Three lower bounds compared for a quadratic-plus-quartic potential in three dimensions

(a) A particle in three dimensions has H = −∇² + V with V = 4r⁴ + 4r² (ħ²/2m = 1). E₀ is its lowest energy with angular momentum ℓ = 3. Bound E₀ by a solvable potential, by a factorization and by Temple's inequality.
(b) As in (a), with V = 9r⁴ + 4r².

Bounds are rounded outwards (lower ones down, upper ones up). Gaps, percentages and ratios of misses come from the rounded numbers as printed.

(a) Writing ψ = r³Yf(r), with Y a spherical harmonic, makes f a radial function in 9 dimensions, with ∇²f = f″ + 8f′/r and weight r⁸.

The harmonic potential V₀ = 121r²/9 has levels eₙ = (11/3)(4n + 9). Since
  V − V₀ + 28/5 = 4r⁴ − 85r²/9 + 28/5 = 4(r² − 85/72)² + 163/6480 ≥ 0
min–max gives E₀ ≥ 33 − 28/5 = 137/5.

For real W(r), integrating ‖f′ + Wf‖² by parts gives H = A†A + U, with A = d/dr + W and U = V + div W − W², where div W = W′ + 8W/r (it is enough to treat f that vanish near r = 0). As A†A ≥ 0, E₀ ≥ inf U, and a number lies under U if the difference can be written with no negative term. With W = br² + ar, U = (4 − b²)r⁴ − 2abr³ + (4 − a²)r² + 10br + 9a, and inf U is largest near a = 3.12 and b = 0.601. For W = r²/2 + 16r/5,
  div W = 5r + 144/5 and W² = r⁴/4 + 16r³/5 + 256r²/25
  U = 15r⁴/4 − 16r³/5 − 156r²/25 + 5r + 144/5
  U − 279/10 = 15r⁴/4 − 16r³/5 − 156r²/25 + 5r + 9/10 = (r − 9/8)²(15r²/4 + 704r/135 + 32/45) + 49r³/2160 + 2081r²/57600 ≥ 0
so E₀ ≥ 279/10 = 27.9.

Let E₁ be the next level in this sector. The harmonic potential V₀ = 16r² has levels eₙ = 4(4n + 9). Since
  V − V₀ + 9 = 4r⁴ − 12r² + 9 = 4(r² − 3/2)² ≥ 0
min–max gives E₁ ≥ 52 − 9 = 43. If E₁ ≥ ρ, then (H − E₀)(H − ρ) ≥ 0, so a state of mean energy η < ρ and variance σ² gives Temple's bounds η − σ²/(ρ − η) ≤ E₀ ≤ η.

For f = φ = e^(−2r²), (H − 36)f = (4r⁴ − 12r²)φ. Averaging over the normalized φ², ⟨rⁿ⁺²⟩/⟨rⁿ⟩ = (n + 9)/8, so ⟨r²⟩ = 9/8, ⟨r⁴⟩ = 99/64, ⟨r⁶⟩ = 1287/512 and ⟨r⁸⟩ = 19305/4096. Then
  (f, (H − 36)f) = ⟨4r⁴ − 12r²⟩ = 99/16 − 27/2 = −117/16
  ‖(H − 36)f‖² = ⟨16r⁸ − 96r⁶ + 144r⁴⟩ = 19305/256 − 3861/16 + 891/4 = 14553/256
so η = 36 − 117/16 = 459/16 and σ² = 14553/256 − (117/16)² = 27/8. Thus E₀ ≥ 459/16 − (27/8)/(43 − 459/16) = 104247/3664 > 28.451.

So 28.451 ≤ E₀ ≤ 28.688, a gap of 0.83% of the height above the bottom of the well. Numerically (uncertified) E₀ ≈ 28.5853. On the same scale the lower bounds 27.400, 27.900 and 28.451 miss it by 4.1%, 2.4% and 0.47%, and the upper by 0.36%. Here Temple's inequality comes 0.6853/0.1343 ≈ 5.1 times closer than the factorization.

(b) The harmonic potential V₀ = 81r²/4 has levels eₙ = (9/2)(4n + 9). Since
  V − V₀ + 59/8 = 9r⁴ − 65r²/4 + 59/8 = 9(r² − 65/72)² + 23/576 ≥ 0
min–max gives E₀ ≥ 81/2 − 59/8 = 265/8.

With W = br² + a, U = (9 − b²)r⁴ + (4 − 2ab)r² + 10br − a² + 8a/r, and inf U is largest near a = 1.83 and b = 2.98. For W = 47r²/16 + 29/16,
  div W = 235r/8 + 29/(2r) and W² = 2209r⁴/256 + 1363r²/128 + 841/256
  U = 95r⁴/256 − 851r²/128 + 235r/8 − 841/256 + 29/(2r)
  r(U − 34) = 95r⁵/256 − 851r³/128 + 235r²/8 − 9545r/256 + 29/2 = (r − 1)²[(r − 2)²(95r/256 + 169/80) + 73r²/640 + 1831r/1280] + (729/80)(r − 22/27)² ≥ 0
so E₀ ≥ 34.

The harmonic potential V₀ = 25r² has levels eₙ = 5(4n + 9). Since
  V − V₀ + 49/4 = 9r⁴ − 21r² + 49/4 = 9(r² − 7/6)² ≥ 0
min–max gives E₁ ≥ 65 − 49/4 = 211/4.

For f = φ = e^(−5r²/2), (H − 45)f = (9r⁴ − 21r²)φ. Averaging over the normalized φ², ⟨rⁿ⁺²⟩/⟨rⁿ⟩ = (n + 9)/10, so ⟨r²⟩ = 9/10, ⟨r⁴⟩ = 99/100, ⟨r⁶⟩ = 1287/1000 and ⟨r⁸⟩ = 3861/2000. Then
  (f, (H − 45)f) = ⟨9r⁴ − 21r²⟩ = 891/100 − 189/10 = −999/100
  ‖(H − 45)f‖² = ⟨81r⁸ − 378r⁶ + 441r⁴⟩ = 312741/2000 − 243243/500 + 43659/100 = 212949/2000
so η = 45 − 999/100 = 3501/100 and σ² = 212949/2000 − (999/100)² = 8343/1250. Thus E₀ ≥ 3501/100 − (8343/1250)/(211/4 − 3501/100) > 34.63.

So 34.63 ≤ E₀ ≤ 35.01, a gap of 1.1% of the height above the bottom of the well. Numerically (uncertified) E₀ ≈ 34.860. On the same scale the lower bounds 33.12, 34.00 and 34.63 miss it by 5.0%, 2.5% and 0.66%, and the upper by 0.43%. Here Temple's inequality comes 0.86/0.23 ≈ 3.7 times closer than the factorization.